An electron outside a charged metal sphere

The sphere has radius a = 30 and charge 2, and the electron has ℓ = 8. At height z, with the centrifugal term included, v = 0.25/z − 0.25/(z + 60) − 51/(z + 30)² + 2/(z + 30). In atomic units H = −½ d²/dz² + V on the continuum z > 0, with a hard wall at 0 and V = −v. Enclose E, the second level.

Bounds are rounded outwards (lower ones down, upper ones up). Gaps come from the printed numbers.

Near 0, v ≈ 0.25/z + 7/1200, and far out v ≈ 2/(z + 30) − 36/(z + 30)² + 13500/(z + 30)⁴.

Some values, each from the unrounded v:
z | z·v | V
0.7 | 0.255 | −0.364
2 | 0.267 | −0.134
6 | 0.324 | −0.0541
10 | 0.396 | −0.0396
20 | 0.580 | −0.0290
40 | 0.877 | −0.0219
60 | 1.08 | −0.0180
100 | 1.33 | −0.0133

Temple's E ≥ ⟨H⟩ − variance/(ρ − ⟨H⟩) needs a floor ρ under all but two levels. Counting nodes in a staircase below V gives ρ = −0.01841.

Lehmann's and Ritz's bounds from z (1 + (α − 0.25)z)exp(−αz), with a geometric sequence of α chosen afresh in each row. The moments (uncertified) are Ritz's, and the variance is that of the mixture with the highest Temple bound. Gaps are relative to the binding at the best upper bound.
functions | first α | ratio | ⟨z⟩ | ⟨v⟩ | variance | lower | upper | gap/binding | seconds, given the α
2 | 0.11 | 2 | 26.3 | 0.0305 | 8.6e-7 | −0.02377 | −0.02360 | 0.0072 | 0.02
3 | 0.15 | 1.2 | 24.1 | 0.0315 | 4.8e-8 | −0.0237078 | −0.0237011 | 2.8e-4 | 0.02
4 | 0.1 | 1.3 | 24.2 | 0.0315 | 8.0e-9 | −0.0237036 | −0.0237024 | 5.1e-5 | 0.02
6 | 0.09 | 1.2 | 24.2 | 0.0315 | 9.1e-10 | −0.02370311 | −0.02370294 | 7.2e-6 | 0.03
9 | 0.09 | 1.2 | 24.2 | 0.0315 | 2.9e-12 | −0.02370296651 | −0.02370296602 | 2.1e-8 | 0.2

So −0.02370296651 ≤ E ≤ −0.02370296602. Half of the variance comes from z < 37 with two functions, and from z < 52 with 9. The state is bound by about 645 meV, 1.3 nm above the wall on average.

Some low levels:
level | lower | upper
1 | −0.043261 | −0.043260
2 | −0.023703 | −0.023702
3 | −0.018089 | −0.018088
4 | −0.014649 | −0.014647